Testing a bound from the variance for a quartic single well

(a) A particle on the line has H = −d²/dx² + V with V = x⁴ − x²/2 − x/4 (ħ²/2m = 1). E₀ is its lowest energy. The state ψ = φ = e^(−3x²/4) has mean energy η and variance σ². Let C = η − σ. Prove or refute the claim E₀ ≥ C.
(b) A particle on the line has H = −d²/dx² + V with V = x⁴ − x²/2 − x (ħ²/2m = 1). The state ψ = φ = e^(−(x − 1/2)²) has mean energy η and variance σ². The rest is as in (a).
(c) A particle on the line has H = −d²/dx² + V with V = x⁴ − x²/2 − 2x (ħ²/2m = 1). The state ψ = φ = e^(−(x − 1/2)²) has mean energy η and variance σ². The rest is as in (a).

Bounds are rounded outwards (lower ones down, upper ones up), and in the proof C is rounded towards E₀. Gaps and percentages come from the rounded numbers as printed.

(a) For ψ = φ = e^(−3x²/4), (H − 1)ψ = (x⁴ − 11x²/4 − x/4 + 1/2)φ. Averaging over the normalized φ², x is Gaussian with mean 0 and variance 1/3, so ⟨x⟩ = 0, ⟨x²⟩ = 1/3, ⟨x³⟩ = 0, ⟨x⁴⟩ = 1/3, ⟨x⁵⟩ = 0, ⟨x⁶⟩ = 5/9 and ⟨x⁸⟩ = 35/27. Then
  (ψ, (H − 1)ψ) = ⟨x⁴ − 11x²/4 − x/4 + 1/2⟩ = 1/3 − 11/12 + 1/2 = −1/12
  ‖(H − 1)ψ‖² = ⟨x⁸ − 11x⁶/2 − x⁵/2 + 137x⁴/16 + 11x³/8 − 43x²/16 − x/4 + 1/4⟩ = 35/27 − 55/18 + 137/48 − 43/48 + 1/4 = 97/216
so η = 1 − 1/12 = 11/12 and σ² = 97/216 − (1/12)² = 191/432. So C = 11/12 − √(191/432) = 11/12 − √573/36 < 0.252. Some point of the spectrum lies within σ of η, but it need not be the lowest.

For real W(x), integrating ‖ψ′ + Wψ‖² by parts gives H = A†A + U, with A = d/dx + W and U = V + W′ − W². As A†A ≥ 0, E₀ ≥ inf U, and a number lies under U if the difference can be written with no negative term. With W = ax, U = x⁴ − (a² + 1/2)x² − x/4 + a, and inf U is largest near a = 0.786. For W = 3x/4,
  W′ = 3/4 and W² = 9x²/16
  U = x⁴ − 17x²/16 − x/4 + 3/4
  U − 11/40 = x⁴ − 17x²/16 − x/4 + 19/40 = (x² − 5/8)² + (3/16)(x − 2/3)² + 1/960 ≥ 0
so E₀ ≥ 11/40 = 0.275. That exceeds C, so the claim is true here.

Upper bound. The mean energy of any trial state is at least E₀. Take ψ = φ = e^(−2x²/3), so that ψ′/φ = −4x/3. Averaging over the normalized φ², x is Gaussian with mean 0 and variance 3/8, so ⟨x⟩ = 0, ⟨x²⟩ = 3/8 and ⟨x⁴⟩ = 27/64. Then
  kinetic = ⟨16x²/9⟩ = 2/3
  potential = ⟨x⁴ − x²/2 − x/4⟩ = 27/64 − 3/16 = 15/64
and E₀ ≤ 2/3 + 15/64 = 173/192 < 0.902.

So 0.275 ≤ E₀ ≤ 0.902, a gap of 59% of the zero-point energy (1.06). Numerically (uncertified) E₀ ≈ 0.8599. On the same scale the lower bound misses it by 55%, and the upper by 4.0%. C ≈ 0.2517 lies below the numerical E₀ by 57% of that scale. The next level is near 3.33, against η ≈ 0.917.

(b) For ψ = φ = e^(−(x − 1/2)²), (H − 1)ψ = (x⁴ − 9x²/2 + 3x)φ. Averaging over the normalized φ², x is Gaussian with mean 1/2 and variance 1/4, so ⟨x⟩ = 1/2, ⟨x²⟩ = 1/2, ⟨x³⟩ = 1/2, ⟨x⁴⟩ = 5/8, ⟨x⁵⟩ = 13/16, ⟨x⁶⟩ = 19/16 and ⟨x⁸⟩ = 191/64. Then
  (ψ, (H − 1)ψ) = ⟨x⁴ − 9x²/2 + 3x⟩ = 5/8 − 9/4 + 3/2 = −1/8
  ‖(H − 1)ψ‖² = ⟨x⁸ − 9x⁶ + 6x⁵ + 81x⁴/4 − 27x³ + 9x²⟩ = 191/64 − 171/16 + 39/8 + 405/32 − 27/2 + 9/2 = 53/64
so η = 1 − 1/8 = 7/8 and σ² = 53/64 − (1/8)² = 13/16. So C = 7/8 − √(13/16) = 7/8 − √13/4 < −0.026.

With W = bx + a, U = x⁴ − (b² + 1/2)x² − (2ab + 1)x + b − a², and inf U is largest near a = −0.500 and b = 1.00. For W = x − 1/2,
  W′ = 1 and W² = x² − x + 1/4
  U = x⁴ − 3x²/2 + 3/4
  U − 3/16 = x⁴ − 3x²/2 + 9/16 = (x² − 3/4)² ≥ 0
so E₀ ≥ 3/16 > 0.187. That exceeds C, so the claim is true here.

Upper bound. Take ψ = φ = e^(−3(x − 1/4)²/4), so that ψ′/φ = 3/8 − 3x/2. Averaging over the normalized φ², x is Gaussian with mean 1/4 and variance 1/3, so ⟨x⟩ = 1/4, ⟨x²⟩ = 19/48 and ⟨x⁴⟩ = 355/768. Then
  kinetic = ⟨9x²/4 − 9x/8 + 9/64⟩ = 57/64 − 9/32 + 9/64 = 3/4
  potential = ⟨x⁴ − x²/2 − x⟩ = 355/768 − 19/96 − 1/4 = 11/768
and E₀ ≤ 3/4 + 11/768 = 587/768 < 0.765.

So 0.187 ≤ E₀ ≤ 0.765, a gap of 40% of the zero-point energy (1.43). Numerically (uncertified) E₀ ≈ 0.7117. On the same scale the lower bound misses it by 37%, and the upper by 3.7%. C ≈ −0.0264 lies below the numerical E₀ by 52% of that scale. The next level is near 3.33, against η ≈ 0.875.

(c) For ψ = φ = e^(−(x − 1/2)²), Hψ = (x⁴ − 9x²/2 + 2x + 1)φ. Averaging over the normalized φ², x is Gaussian with mean 1/2 and variance 1/4, so ⟨x⟩ = 1/2, ⟨x²⟩ = 1/2, ⟨x³⟩ = 1/2, ⟨x⁴⟩ = 5/8, ⟨x⁵⟩ = 13/16, ⟨x⁶⟩ = 19/16 and ⟨x⁸⟩ = 191/64. Then
  (ψ, Hψ) = ⟨x⁴ − 9x²/2 + 2x + 1⟩ = 5/8 − 9/4 + 1 + 1 = 3/8
  ‖Hψ‖² = ⟨x⁸ − 9x⁶ + 4x⁵ + 89x⁴/4 − 18x³ − 5x² + 4x + 1⟩ = 191/64 − 171/16 + 13/4 + 445/32 − 9 − 5/2 + 2 + 1 = 61/64
so η = 3/8 and σ² = 61/64 − (3/8)² = 13/16. So C = 3/8 − √(13/16) = 3/8 − √13/4 < −0.52.

With W = bx² + a, U = (1 − b²)x⁴ − (2ab + 1/2)x² + (2b − 2)x − a², and inf U is largest near a = −0.250 and b = 1.00. For W = x² − 1/4,
  W′ = 2x and W² = x⁴ − x²/2 + 1/16
  U = −1/16
so E₀ ≥ −1/16 > −0.07. That exceeds C, so the claim is true here.

Upper bound. Take ψ = φ = e^(−3(x − 1/2)²/4), so that ψ′/φ = 3/4 − 3x/2. Averaging over the normalized φ², x is Gaussian with mean 1/2 and variance 1/3, so ⟨x⟩ = 1/2, ⟨x²⟩ = 7/12 and ⟨x⁴⟩ = 43/48. Then
  kinetic = ⟨9x²/4 − 9x/4 + 9/16⟩ = 21/16 − 9/8 + 9/16 = 3/4
  potential = ⟨x⁴ − x²/2 − 2x⟩ = 43/48 − 7/24 − 1 = −19/48
and E₀ ≤ 3/4 − 19/48 = 17/48 < 0.36.

So −0.07 ≤ E₀ ≤ 0.36, a gap of 24% of the zero-point energy (1.82). Numerically (uncertified) E₀ ≈ 0.275. On the same scale the lower bound misses it by 19%, and the upper by 4.7%. C ≈ −0.526 lies below the numerical E₀ by 44% of that scale. The next level is near 3.28, against η ≈ 0.375.